The order of the levels of a hollow Gaussian well

In the continuum in three dimensions, H = −∇² + V(r) (ħ = 1, mass ½), with V(r) = −60r²e^(−r²). A level's label starts with its number of radial nodes plus one. In what order do the lowest levels come, and how short a proof does each step have?

Bounds are rounded outwards (lower ones down, upper ones up), and each staircase's heights away from the curve that it bounds, sometimes with an extra margin. Gaps between levels come from the printed numbers.

At a fixed energy ε, the reduced radial function obeys w″ = Qw, with Q = ℓ(ℓ + 1)/r² + (V − ε). By Sturm's theorem its zeros count the sector's levels below ε, and raising Q can only remove zeros. So a staircase above Q can prove that one level is below ε, and a staircase below Q that the next is above. The table lists consecutive levels from a validated integration, with the running number of states, not counting spin. It then gives the gap to the next level, between the middles of their intervals and relative to the lower one's binding energy, a separating ε, and the fewest steps found for the two staircases, with at most 60 each and round radii.

level | E between | states | gap | ε | steps
1s | −16.05 and −16.04 | 1 | 14% | −14.9 | 13 + 11
1p | −13.79 and −13.78 | 4 | 26% | −12 | 11 + 6
1d | −10.21 and −10.20 | 9 | 43% | −8 | 9 + 5
1f | −5.862 and −5.861 | 16 | 6.5% | – | none found
2s | −5.480 and −5.479 | 17 | 44% | −4.3 | 19 + 18
2p | −3.055 and −3.054 | 20 | 61% | −1.8 | 19 + 18
1g | −1.199 and −1.198 | 29 | 71% | −0.8 | 32 + 40
2d | −0.3438 and −0.3437 | 34 | – | – | –

Two of these pairs of staircases are written out below. On a step of height ±k², let a be k times its length. Then y = w′/w becomes k(y + k tanh a)/(k + y tanh a) for +k², and k(y − k tan a)/(k + y tan a) for −k². w starts at zero, and the last step adds a zero if it's entered with y < −k. A wall is an infinitely high step, which starts w at zero or ends the count. Each row gives the radius where a step ends, its height (proved in interval arithmetic), a, the new y and the zeros so far. The proof itself uses unrounded a and y.

For 1s < −14.9, Q = 14.9 − 60r²e^(−r²), and a staircase above Q must give at least one zero:
r | height | a | y | zeros
0.43 | 14.91 | 1.660 | 4.151 | 0
0.58 | 5.68 | 0.3575 | 3.110 | 0
0.69 | 0.49 | 0.07700 | 2.359 | 0
0.78 | −2.84 | 0.1517 | 1.731 | 0
0.89 | −4.96 | 0.2450 | 0.9830 | 0
1.1 | −6.62 | 0.5403 | −0.4559 | 0
1.2 | −5.57 | 0.2360 | −1.073 | 0
1.3 | −3.81 | 0.1952 | −1.637 | 0
1.4 | −1.66 | 0.1288 | −2.160 | 0
1.5 | 0.68 | 0.08246 | −2.666 | 0
1.65 | 4.17 | 0.3063 | −3.365 | 0
1.95 | 9.81 | 0.9396 | −5.055 | 0
∞ | 14.91 | – | k ≈ 3.861 | 1

For 1p > −14.9, Q = 2/r² + 14.9 − 60r²e^(−r²), and a staircase below Q must give no zeros:
r | height | a | y | zeros
0.48 | 12.6 | 1.704 | 3.793 | 0
0.63 | 3.92 | 0.2970 | 2.811 | 0
0.74 | −0.45 | 0.07379 | 2.108 | 0
0.85 | −3.39 | 0.2025 | 1.401 | 0
1.2 | −5.26 | 0.8027 | −0.5965 | 0
1.3 | −4.19 | 0.2047 | −1.087 | 0
1.4 | −2.63 | 0.1622 | −1.519 | 0
1.5 | −0.65 | 0.08062 | −1.869 | 0
1.65 | 1.55 | 0.1867 | −2.267 | 0
2 | 4.9 | 0.7748 | −2.479 | 0
∞ | 11 | – | k ≈ 3.317 | 0

For 2p < −1.8, Q = 2/r² + 1.8 − 60r²e^(−r²), and a staircase above Q must give at least two zeros:
r | height | a | y | zeros
0.17 | wall | – | ∞ | 0
0.31 | 69.4 | 1.166 | 10.12 | 0
0.42 | 17.4 | 0.4588 | 5.835 | 0
0.51 | 4.3 | 0.1866 | 4.093 | 0
0.59 | −2.5 | 0.1265 | 2.928 | 0
0.66 | −7.1 | 0.1865 | 2.009 | 0
0.73 | −10.5 | 0.2268 | 1.103 | 0
0.8 | −13.2 | 0.2543 | 0.1469 | 0
0.88 | −15.3 | 0.3129 | −1.105 | 0
1.2 | −17 | 1.319 | 392.7 | 1
1.45 | −12.6 | 0.8874 | 2.837 | 1
1.55 | −10.4 | 0.3225 | 1.360 | 1
1.65 | −8.1 | 0.2846 | 0.4627 | 1
1.75 | −6.1 | 0.2470 | −0.1528 | 1
1.85 | −4.3 | 0.2074 | −0.5984 | 1
1.95 | −2.7 | 0.1643 | −0.9268 | 1
2.1 | −0.9 | 0.1423 | −1.236 | 1
2.3 | 0.6 | 0.1549 | −1.479 | 1
∞ | 2 | – | k ≈ 1.414 | 2

For 1g > −1.8, Q = 20/r² + 1.8 − 60r²e^(−r²), and a staircase below Q must give no zeros:
r | height | a | y | zeros
0.67 | 29.16 | 3.618 | 5.408 | 0
0.78 | 14.8 | 0.4232 | 4.447 | 0
0.86 | 7.66 | 0.2214 | 3.741 | 0
0.93 | 3.07 | 0.1226 | 3.137 | 0
0.99 | 0.13 | 0.02163 | 2.647 | 0
1.05 | −2.03 | 0.08549 | 2.178 | 0
1.15 | −4.23 | 0.2057 | 1.432 | 0
1.4 | −5.1 | 0.5646 | 0.001529 | 0
1.5 | −4.57 | 0.2138 | −0.4625 | 0
1.55 | −3.55 | 0.09421 | −0.6557 | 0
1.6 | −2.92 | 0.08544 | −0.8293 | 0
1.65 | −2.27 | 0.07533 | −0.9839 | 0
1.75 | −1.59 | 0.1261 | −1.269 | 0
1.85 | −0.27 | 0.05196 | −1.485 | 0
1.95 | 0.94 | 0.09695 | −1.633 | 0
2.15 | 1.96 | 0.2800 | −1.835 | 0
3.5 | 3.4 | 2.489 | −0.9063 | 0
∞ | 1.79 | – | k ≈ 1.338 | 0